Six strictly correlated electrons in a row of three Gaussian dots

On a continuous line, the density ρ is a sum of normalized peaks, with weights 3.5 for exp(−2x²), 1.5 for exp(−0.25(x − 4)²) and 1 for exp(−0.25(x − 7)²). Pairs at distance d repel with w = 1/(d + 1). V is the least mean repulsion of any plan, a joint distribution of the six positions with density ρ.

Bounds on the repulsion are rounded outwards (lower ones down, upper ones up). Gaps come from the printed numbers.

Let N(x) be the mean number to the left of x. For falling, convex w, Seidl's plan is optimal (Colombo, De Pascale and Di Marino): draw t uniformly from (0, 1), and put the electrons where N(x) = t, t + 1, t + 2, t + 3, t + 4 and t + 5. It keeps the count in every interval as steady as whole numbers allow. Here the electrons' territories meet at x = −0.28, 0.09, 0.53, 3.38 and 5.68.

To bound its energy, cut t into K equal slices. Since w is convex, a pair's mean repulsion in a slice is at least w at its mean distance (Jensen), and at most the chord of w there, drawn across all distances that the positions' ranges allow (w at the least, if they are unbounded). For K = 5, with the chords from unrounded positions:
t | ranges of the positions | mean positions | repulsion ≥ | ≤
0 to 0.2 | −∞ to −0.79, −0.28 to −0.20, 0.09 to 0.16, 0.53 to 0.67, 3.38 to 3.85, 5.68 to 6.21 | −1.0041, −0.2429, 0.1251, 0.5952, 3.6188, 5.9437 | 5.101 | 5.350
0.2 to 0.4 | −0.79 to −0.60, −0.20 to −0.13, 0.16 to 0.24, 0.67 to 0.91, 3.85 to 4.29, 6.21 to 6.78 | −0.688, −0.165, 0.200, 0.776, 4.072, 6.490 | 5.108 | 5.142
0.4 to 0.6 | −0.60 to −0.47, −0.13 to −0.05, 0.24 to 0.32, 0.91 to 1.88, 4.29 to 4.73, 6.78 to 7.40 | −0.536, −0.091, 0.281, 1.256, 4.510, 7.082 | 4.825 | 4.913
0.6 to 0.8 | −0.47 to −0.37, −0.05 to 0.02, 0.32 to 0.42, 1.88 to 2.80, 4.73 to 5.19, 7.40 to 8.20 | −0.422, −0.019, 0.369, 2.399, 4.957, 7.777 | 4.419 | 4.471
0.8 to 1 | −0.37 to −0.28, 0.02 to 0.09, 0.42 to 0.53, 2.80 to 3.38, 5.19 to 5.68, 8.20 to ∞ | −0.3273, 0.0524, 0.4699, 3.1041, 5.4327, 8.9842 | 4.174 | 4.315

Averaging over the slices, with the last upper bound standing for V in gap/V:
K | V ≥ | V ≤ | gap/V | time
1 | 4.59 | 7.17 | 54% | 0.01 s
2 | 4.70 | 5.27 | 12% | 0.02 s
5 | 4.7254 | 4.8382 | 2.4% | 0.05 s
20 | 4.7330 | 4.7453 | 0.26% | 0.2 s
100 | 4.73382 | 4.73512 | 0.027% | 0.9 s
500 | 4.733886 | 4.734063 | 0.0037% | 5 s

The dual certificate is the Kantorovich potential u, whose slope at x is the leftward force from the other electrons when one is at x. With u(−∞) = 0, uncertified and from unrounded positions:
x | ρ | N(x) | the others | u′ | u
−1 | 0.38 | 0.080 | −0.3, 0.1, 0.6, 3.6, 5.9 | 0.75 | 1.77
0 | 2.8 | 1.754 | −0.4, 0.4, 2.6, 5.1, 8.0 | 0.12 | 2.52
1 | 0.42 | 3.446 | −0.6, −0.1, 0.3, 4.4, 6.9 | −0.63 | 1.94
2 | 0.16 | 3.618 | −0.5, 0.0, 0.3, 4.8, 7.5 | −0.24 | 1.54
3 | 0.33 | 3.862 | −0.3, 0.0, 0.4, 5.3, 8.5 | −0.08 | 1.39
4 | 0.45 | 4.267 | −0.7, −0.2, 0.2, 0.7, 6.4 | −0.08 | 1.30
5 | 0.43 | 4.719 | −0.4, 0.0, 0.4, 2.5, 7.8 | −0.10 | 1.22
6 | 0.38 | 5.122 | −0.9, −0.2, 0.1, 0.6, 3.7 | −0.17 | 1.09
7 | 0.33 | 5.475 | −0.6, −0.1, 0.3, 1.1, 4.5 | −0.15 | 0.93
8 | 0.23 | 5.757 | −0.4, 0.0, 0.4, 2.7, 5.1 | −0.13 | 0.80
9 | 0.10 | 5.921 | −0.3, 0.1, 0.5, 3.2, 5.5 | −0.10 | 0.68
10 | 0.030 | 5.983 | −0.3, 0.1, 0.5, 3.3, 5.6 | −0.08 | 0.59

Moving the peaks, with their shapes fixed (K = 200):
centres | V ≥ | V ≤
0, 2, 3.5 | 6.0560 | 6.0572
0, 3, 5.25 | 5.25817 | 5.25886
0, 6, 10.5 | 4.14620 | 4.14675
0, 8, 14 | 3.83541 | 3.83606